H in a magnetic field of 2 and in a cavity of radius 4, m = −1, odd in z: a short moment bootstrap, with its complete proof

An electron moves at distance r from a charge 1 fixed at the origin, and at distance ρ from the z axis. A magnetic field of strength 2 is parallel to z. In the symmetric gauge, and with spin left out, it adds 2²/8 times the squared distance from the axis, and 2/2 times the angular momentum about it. A hard wall confines it to r ≤ 4. E is the lowest level with angular momentum −1 about the z axis that is odd in z. In atomic units
  H = −∇²/2 + V, with V = −1/r − 1 + ρ²/2.
A large variational calculation gives a computed E, which guides the searches but is not used in the proofs. The task is to bound E from both sides without a basis set, by a proof that can be checked by hand.

The configurations are 0 ≤ ρ ≤ r ≤ 4. The lowest state is unique and has no nodes beyond those that its symmetry forces, so it is χ times a function of r and ρ, where χ = (x − iy)z. As ∇²χ = 0, ∇²(χf) = χΔf, where Δf = ∇²f + 2∇χ·∇f/χ. Then
  |∇r|² = 1, |∇ρ|² = 1, ∇r·∇ρ = ρ/r, Δr = 6/r, Δρ = 3/ρ.

Let ψ be the lowest state, ⟨X⟩ the mean of X with weight |ψ|², and g = ∇ ln(ψ/χ). For any function f, ⟨f(H − E)⟩ = 0, which after integrating by parts reads
  ⟨f|g|²/2 + f(V − E) − Δf/4⟩ = 0.
For any vector field Y, integrating by parts gives
  ⟨Y·g + div Y/2⟩ = 0,
where div includes the weight |χ|², so that div(h∇v) = ∇h·∇v + hΔv. Here Y and ∇f must stay bounded near the charges, have no jumps, and grow at most like a power, so that no boundary term is left. The bootstrap keeps a few of these identities, forgets that they come from a wave function, and allows any probability distribution of the configuration and of g that satisfies them. The bound is the lowest energy of any allowed distribution. An identity that this distribution already satisfies can't improve it alone. One that it violates may not either, if other distributions tie with it. To prove a bound, add the identities with multipliers, so that f and Y become sums. Completing the square in g gives
  ⟨f(V − E) − Δf/4 + div Y/2 − |Y|²/(2f)⟩ ≤ 0, provided that f ≥ 0.
So if the function in these brackets is nowhere negative with E₀ in place of E, then (E − E₀)⟨f⟩ ≥ 0, and E ≥ E₀. “Proved” means that this was verified rigorously for all configurations by Bernstein subdivision. Proved bounds are rounded outwards. Limits are for ε → 0⁺, and a vanishing probability can still add to a mean that is large there. The distributions are rounded, so they meet even the kept identities only to within about 3% of their terms.

Each round scans a list of 10 simple identities for single additions, taking each f with its matching Y. It also looks for groups, by adding all the identities up to some degree and, if they gain, dropping the least useful in turn. It sets aside additions that gain too little, are numerically doubtful, or would bring more than 6 new identities or 12 in all. Of the rest it keeps the one with the largest estimate of ln(old gap/new gap)/(n + 1), even if another has a better bound. Here n is the number of identities added, and the gap is to the computed E. Any other additions shown are picked afterwards, and only if their bounds are worse and don't nearly tie.

Start with (1) and (2):
  (1) f = 1: ⟨|g|²⟩/2 − ⟨1/r⟩ − 1 + ⟨ρ²⟩/2 − E = 0.
  (2) Y = ∇r: ⟨∇r·g⟩ + 3⟨1/r⟩ = 0.
With f = 1 and Y = 0.8∇r, E ≥ −0.97 is proved.

Round 1. Some of the candidate identities:
  (3) Y = ρ²∇r: ⟨ρ²∇r·g⟩ + 4⟨ρ²/r⟩ = 0.
  (4) f = r: ⟨r|g|²⟩/2 − 3⟨1/r⟩/2 − 1 − ⟨r⟩ + ⟨rρ²⟩/2 − E⟨r⟩ = 0.
  (5) Y = r∇r: ⟨r∇r·g⟩ + 7/2 = 0.
  (6) Y = ρ∇ρ: ⟨ρ∇ρ·g⟩ + 2 = 0.
Adding identities to those kept so far would give (computed):
  (3): no gain (meaning under about 1% of what is left to gain)
  (4) and (5): E ≥ −0.65
  (6): E ≥ 0.61
Keep (6). The optimum is near f = 1 and Y = 0.526∇r + 0.8ρ∇ρ.
The search goes on, and adds identities in one more round. A short proof is then sought for each round in turn, from the last back, and this is the latest round that gives one. The best bound proved along the way, by Bernstein subdivision, is E ≥ 0.719, with f = 1 − 0.05r and Y = 0.55∇r + 0.674ρ∇ρ.

For a short proof, settle for E₀ = 0.57. Try larger and larger scales for the multipliers, rounding them to whole numbers one at a time and optimizing the rest again. The shortest proof found has f = 10 and Y = 5∇r + 8ρ∇ρ. Then
  Δf = 0
  div Y = 30/r + 32
  |Y|² = 25 + 80ρ²/r + 64ρ²
  U = f(V − E₀) − Δf/4 + div Y/2 = 5/r + 0.3 + 5ρ²
No term of f is negative, so it remains to show that 2fU ≥ |Y|². Multiply by D = 5r, which is positive:
  2DU = 50 + 3r + 50rρ²
  D|Y|² = 125r + 400ρ² + 320rρ²
  N = D(2fU − |Y|²) = 500 − 95r − 400ρ² + 180rρ²
Put r = 4 − 4w + 4vw and ρ = 4v, with 0 ≤ v ≤ 1 and 0 ≤ w ≤ 1. Then
  N = 120 + 380w + 5120v² − 380vw − 11520v²w + 11520v³w
Rounding each coefficient down gives N ≥ 20Q, where
  Q = 6 + 19w + 256v² − 19vw − 580v²w + 575v³w = 2(1 − w)(3 + 128v²) + wQ₁
  Q₁ = 25 − 19v − 324v² + 575v³
    Its terms come closest to cancelling near v = 0.42, so try simple squares, including some that are small there, and choose among them by linear programming:
    = (11 + 46v)(2 − 5v)²/2 + (1 − v)(3 + 2v) + v²/2
In the final forms, every term is a product of squares and of factors that are nonnegative in the allowed ranges, so N ≥ 0 everywhere, and E ≥ 0.57.

For an upper bound, try ψ = χP, with P equal to (16 − r²) times a polynomial. With the parameters optimized (computed), a constant polynomial gives 2.304. Add up to three more terms, one at a time, for as long as each closes at least 5% of the gap to the computed E and leaves the working short.
For the first of them, eight candidates are tried. The best, and a few of those that do clearly worse, would give:
  r³: 1.635
  ρ⁴: 1.681
  r² − ρ²: 2.291
  ρ²: 1.372
Keep ρ².
The other seven are tried for the next term, and are listed in the same way:
  r²: 1.338
  ρ⁴: 1.079
  rρ²: 1.307
  r: 1.293
  r⁴: 1.369
Keep ρ⁴.
The other six are tried for the next term, and are listed in the same way:
  r² − ρ²: 1.057
  r: 1.044
  r⁴: 1.068
  rρ²: 1.078
  r²: 1.057
Keep r.

Take S = 0 and P = (125 − 13r − 18ρ² + ρ⁴)(16 − r²). By the variational principle E ≤ ⟨WP² + |∇P|²/2⟩/⟨P²⟩, where ⟨X⟩ is now the mean of X with weight |χ|². Here
  W = V + ΔS/2 − |∇S|²/2 = −1/r − 1 + ρ²/2
  P² = 4000000 − 832000r − 456736r² − 1152000ρ² + 104000r³ + 119808rρ² + 10217r⁴ + 144000r²ρ² + 146944ρ⁴ − 3250r⁵ − 14976r³ρ² − 6656rρ⁴ + 169r⁶ − 4500r⁴ρ² − 18368r²ρ⁴ − 9216ρ⁶ + 468r⁵ρ² + 832r³ρ⁴ + 574r⁴ρ⁴ + 1152r²ρ⁶ + 256ρ⁸ − 26r⁵ρ⁴ − 36r⁴ρ⁶ − 32r²ρ⁸ + r⁴ρ⁸
  |∇P|²/2 = 21632 + 52000r + 119808ρ²/r + 23138r² + 309888ρ² − 9750r³ − 37440rρ² − 13312ρ⁴/r + 1521r⁴/2 − 38736r²ρ² − 73600ρ⁴ + 2808r³ρ² + 3744rρ⁴ + 648r⁴ρ² + 8052r²ρ⁴ + 5504ρ⁶ − 234r³ρ⁴ − 144r⁴ρ⁴ − 544r²ρ⁶ − 128ρ⁸ + 8r⁴ρ⁶ + 10r²ρ⁸
Averaged over directions with weight |χ|², ρ² → 4r²/7, ρ⁴ → 8r⁴/21, ρ⁶ → 64r⁶/231, ρ⁸ → 640r⁸/3003 and ρ¹⁰ → 512r¹⁰/3003. The radial integral has the weight r⁶, with r from 0 to 4. Every integrand is then a polynomial.
With the exact means, ⟨P²⟩ ≈ 31667 and ⟨WP² + |∇P|²/2⟩ ≈ 33214, which proves E ≤ 1.049.

Together, 0.57 ≤ E ≤ 1.049, a window of 0.479.